Charge transfer with three strictly correlated electrons on 7 sites of a diamond lattice

A finite lattice model has three electrons, at most one per site. With coordinates in units of 1/√3, the sites are A (2,0,0), B (1,1,1), C (3,3,1), D (0,0,2), E (2,2,2), F (3,1,3), G (1,3,3). The softened Coulomb pair energy 120/(r + 2) is rounded to w = 40, 33, 31, 27 at squared distances r² = 1, 8/3, 11/3, 19/3. For 0 ≤ x ≤ 0.8 the mean occupations are ρ = A 0.9 − x, B 0.5, C 0.9 − x, D x, E 0.2 + x, F 0.2, G 0.3. A plan is a mixture of configurations (lists of occupied sites) with these means, and V(x) is the least mean repulsion of any plan.

The pair energies are
   B  C  D  E  F  G
A 40 31 33 33 31 27
B    33 40 40 33 33
C       27 40 33 33
D          33 31 31
E             40 40
F                33

Lower bounds. For a potential u on the sites, let c be the least of repulsion minus summed u over the 35 configurations. Averaging over a plan gives V(x) ≥ c + Σ u_i ρ_i(x), a line of slope u_D + u_E − u_A − u_C. Each u below is optimal at the stated x, and a configuration that attains c is in brackets.
1. At x = 0, u = (10, 14, 5, 0, 14, 5, 1) has c = 104 − 29 = 75 (ABC) and Σuρ = 24.6 − x, so V ≥ 99.6 − x.
2. At x = 0.8, u = (0, 14, 1, 5, 19, 5, 5) has c = 99 − 24 = 75 (ADE) and Σuρ = 14.2 + 23x, so V ≥ 89.2 + 23x.
3. Lines 1 and 2 cross at x ≈ 0.43, where u = (0, 13, 1, 0, 15, 1, 1) has c = 99 − 15 = 84 (ADE) and Σuρ = 10.9 + 14x, so V ≥ 94.9 + 14x.
4. Lines 1 and 3 cross at x ≈ 0.31, where u = (6, 14, 5, 0, 14, 1, 1) has c = 104 − 25 = 79 (ABC) and Σuρ = 20.2 + 3x, so V ≥ 99.2 + 3x.
5. Lines 2 and 3 cross at x ≈ 0.63, where u = (0, 14, 1, 1, 15, 1, 1) has c = 99 − 16 = 83 (ADE) and Σuρ = 11.4 + 15x, so V ≥ 94.4 + 15x.
6. Lines 3 and 4 cross at x ≈ 0.39, where u = (5, 14, 5, 0, 15, 1, 1) has c = 113 − 34 = 79 (ABE) and Σuρ = 19.5 + 5x, so V ≥ 98.5 + 5x.

Upper bounds. At both ends, and wherever the highest line changes, a plan attains it:
x = 0: 0.4 ABC + 0.2 ACG + 0.1 ACE + 0.1 ACF + 0.1 AEG + 0.1 BCF costs 0.4·104 + 0.2·91 + 0.1·104 + 0.1·95 + 0.1·100 + 0.1·99 = 99.6.
Lines 1 and 4, x = 0.4/4 = 0.1: 0.3 ABC + 0.2 ACG + 0.2 BCF + 0.1 ACE + 0.1 ADE + 0.1 AEG costs 0.3·104 + 0.2·91 + 0.2·99 + 0.1·104 + 0.1·99 + 0.1·100 = 99.5.
Lines 4 and 6, x = 0.7/2 = 0.35: 0.35 ADE + 0.25 BCG + 0.2 BCF + 0.1 ACE + 0.05 ABE + 0.05 AEG costs 0.35·99 + 0.25·99 + 0.2·99 + 0.1·104 + 0.05·113 + 0.05·100 = 100.25.
Lines 6 and 3, x = 3.6/9 = 0.4: 0.4 ADE + 0.2 BCF + 0.2 BCG + 0.1 AEG + 0.1 BCE costs 0.4·99 + 0.2·99 + 0.2·99 + 0.1·100 + 0.1·113 = 100.5.
Lines 3 and 5, x = 0.5: 0.4 ADE + 0.2 BCF + 0.2 BEG + 0.1 BCG + 0.1 CDE costs 0.4·99 + 0.2·99 + 0.2·113 + 0.1·99 + 0.1·100 = 101.9.
Lines 5 and 2, x = 5.2/8 = 0.65: 0.25 ADE + 0.25 CDE + 0.15 BDE + 0.15 BEG + 0.15 BFG + 0.05 BEF costs 0.25·99 + 0.25·100 + 0.15·113 + 0.15·113 + 0.15·99 + 0.05·113 = 104.15.
x = 0.8: 0.3 BDE + 0.3 DEG + 0.2 BEF + 0.1 ADE + 0.1 CDE costs 0.3·113 + 0.3·104 + 0.2·113 + 0.1·99 + 0.1·100 = 107.6.
Mixing neighbouring plans attains it in between, so V is exact throughout. Its greatest sag below its end-to-end chord is 3.1, and relative to that the largest gap was 58% with 2 lines, 28% with 3, 4.3% with 4 and 2.6% with 5.

At a kink two potentials are optimal, so their difference stops a combination of counts n from fluctuating:
x | slope | in every optimal plan
0.1 | −1 → 3 | n(AF) = 1
0.35 | 3 → 5 | n(E) − n(A) = 0
0.4 | 5 → 14 | 5n(A) + 4n(C) + n(B) = 5, and also n(AB) = 1
0.5 | 14 → 15 | n(BD) = 1
0.65 | 15 → 23 | n(ABC) = 1
For any bias b between 5 and 14, V(x) − bx is least at x = 0.4.